Critical couplings of the well e^(−r) + 12r e^(−4r), from Birman–Schwinger traces

In the continuum in three dimensions, H = −∇² − g v(r) (ħ = 1, mass ½), with v(r) = e^(−r) + 12r e^(−4r). Bound states with ℓ = 0 appear at couplings g₁ < g₂ < …. Bound the first two from the sums Tₙ = Σⱼ gⱼ⁻ⁿ, then repeat for v multiplied by e^(−r) and for v multiplied by r.

Bounds are rounded outwards (lower ones down, upper ones up). Percentages come from the printed numbers.

At zero energy the reduced radial function obeys f″ = −g v f. Starting from f(∞) = 1, it is regular when the Jost function D(g) = f(0) vanishes. In f = Σ(−g)ⁿfₙ, with f₀ = 1, each fₙ₊₁ is v fₙ integrated twice from infinity. With D = Σ(−g)ⁿdₙ:

v f₀ = e^(−r) + 12r e^(−4r)
f₁ = e^(−r) + (3/8 + 3r/4)e^(−4r)
d₁ = 1 + 3/8 = 11/8 = 1.375
v f₁ = e^(−2r) + (3/8 + 51r/4)e^(−5r) + (9r/2 + 9r²)e^(−8r)
f₂ = e^(−2r)/4 + (219/1000 + 51r/100)e^(−5r) + (63/2048 + 9r/64 + 9r²/64)e^(−8r)
d₂ = 1/4 + 219/1000 + 63/2048 = 127939/256000 ≈ 0.4997617
v f₂ = e^(−3r)/4 + (219/1000 + 351r/100)e^(−6r) + (63/2048 + 22149r/8000 + 10017r²/1600)e^(−9r) + (189r/512 + 27r²/16 + 27r³/16)e^(−12r)
f₃ = e^(−3r)/36 + (463/12000 + 39r/400)e^(−6r) + (284099/20736000 + 14803r/216000 + 371r²/4800)e^(−9r) + (53/49152 + 65r/8192 + 9r²/512 + 3r³/256)e^(−12r)
d₃ = 1/36 + 463/12000 + 284099/20736000 + 53/49152 ≈ 0.08114016
d₄ ≈ 0.007405428, d₅ ≈ 0.0004319654, d₆ ≈ 0.00001747544

Decimals are shown rounded, and later steps use unrounded values. D is the determinant Π(1 − g/gⱼ) of a positive kernel, so T₁ = d₁, T₂ = d₁T₁ − 2d₂, and so on by Newton's identities:

T₂ = 121/64 − 127939/128000 = 114061/128000 ≈ 0.8911016
T₃ = 1254671/1024000 − 1407329/2048000 + 13460179/55296000 = 4321453/5529600 ≈ 0.7815128
T₄ ≈ 1.074580 − 0.4453384 + 0.1115677 − 0.02962171 ≈ 0.7111876
T₅ ≈ 0.6515943, T₆ ≈ 0.5978200

Positivity means Tₙ^(−1/n) < g₁ < Tₙ₋₁/Tₙ. By Bonferroni's inequalities, the first zero of D cut off at order n is a lower bound for odd n and an upper one for even n. A validated node count gives 1.08954606 < g₁ < 1.08954607, and brackets give each printed bound's relative error, from the middle of that interval.

n | Tₙ^(−1/n) | Tₙ₋₁/Tₙ | zero at order n
1 | 0.72 (34%) | none | 0.72 (34%)
2 | 1.059 (2.8%) | 1.55 (42%) | none
3 | 1.0856 (0.36%) | 1.141 (4.7%) | 1.072 (1.6%)
4 | 1.08894 (0.056%) | 1.0989 (0.86%) | 1.0908 (0.12%)
5 | 1.08944 (0.0097%) | 1.0915 (0.18%) | 1.089493 (0.0049%)
6 | 1.089527 (0.0017%) | 1.08996 (0.038%) | 1.0895478 (0.00016%)

Four traces also define a 2×2 Ritz problem, (T₁ − gT₂)(T₃ − gT₄) = (T₂ − gT₃)², or g² − 12.24969g + 12.20801 = 0. Its roots G₁ ≈ 1.094367 and G₂ ≈ 11.155 give g₁ ≤ 1.0944, 1.9 times closer than T₃/T₄, and g₂ ≤ 11.16. Taking G₂⁻⁴ ≈ 0.0000646 out of T₄ raises that trace's bound from 1.088940 to g₁ ≥ 1.088964, which removes 4.0% of its error. Taking G₁⁻² ≈ 0.83498 out of T₂ gives g₂ ≥ 4.22, which is 16% below the node count's g₂ ≈ 5.0494.

For v multiplied by e^(−r):
v f₀ = e^(−2r) + 12r e^(−5r)
f₁ = e^(−2r)/4 + (24/125 + 12r/25)e^(−5r)
d₁ = 1/4 + 24/125 = 221/500 = 0.442
v f₁ = e^(−4r)/4 + (24/125 + 87r/25)e^(−7r) + (288r/125 + 144r²/25)e^(−10r)
f₂ = e^(−4r)/64 + (1038/42875 + 87r/1225)e^(−7r) + (126/15625 + 144r/3125 + 36r²/625)e^(−10r)
d₂ = 1/64 + 1038/42875 + 126/15625 ≈ 0.04789891
d₃ ≈ 0.002295735, d₄ ≈ 0.00006174537
T₂ = 48841/250000 − 16429327/171500000 ≈ 0.09956617
T₃ ≈ 0.044008249318 − 0.021171319341 + 0.006887205020 ≈ 0.02972413
T₄ ≈ 0.013138068 − 0.004769112 + 0.001014715 − 0.000246981 ≈ 0.009136690
Then g² − 41.20917g + 123.1672 = 0, so 3.23451 ≤ g₁ ≤ 3.2443 and, from T₂, 14.8 ≤ g₂ ≤ 38.0.

For v multiplied by r:
v f₀ = r e^(−r) + 12r²e^(−4r)
f₁ = (2 + r)e^(−r) + (9/32 + 3r/4 + 3r²/4)e^(−4r)
d₁ = 2 + 9/32 = 73/32 = 2.28125
v f₁ = (2r + r²)e^(−2r) + (9r/32 + 99r²/4 + 51r³/4)e^(−5r) + (27r²/8 + 9r³ + 9r⁴)e^(−8r)
f₂ = (7/8 + r + r²/4)e^(−2r) + (17001/50000 + 23409r/20000 + 801r²/500 + 51r³/100)e^(−5r) + (513/32768 + 189r/2048 + 243r²/1024 + 9r³/32 + 9r⁴/64)e^(−8r)
d₂ = 7/8 + 17001/50000 + 513/32768 ≈ 1.230676
d₃ ≈ 0.2871415, d₄ ≈ 0.03709244
T₂ = 5329/1024 − 126021173/51200000 ≈ 2.742751
T₃ ≈ 6.256900 − 2.807479 + 0.8614244 ≈ 4.310845
T₄ ≈ 9.834116 − 3.375436 + 0.6550414 − 0.1483697 ≈ 6.965352
Then g² − 7.806967g + 4.437949 = 0, so 0.61555 ≤ g₁ ≤ 0.6173 and, from T₂, 2.90 ≤ g₂ ≤ 7.19.

In these two cases node counts give g₁ ≈ 3.23541 and 0.61572, and g₂ ≈ 17.620 and 3.4200, so g₂/g₁ goes from 4.63 to 5.45 and 5.55. Bargmann's 1/T₁ now falls short of g₁ by 30% and 29%, and T₂^(−1/2) by 2.0% and 1.9%.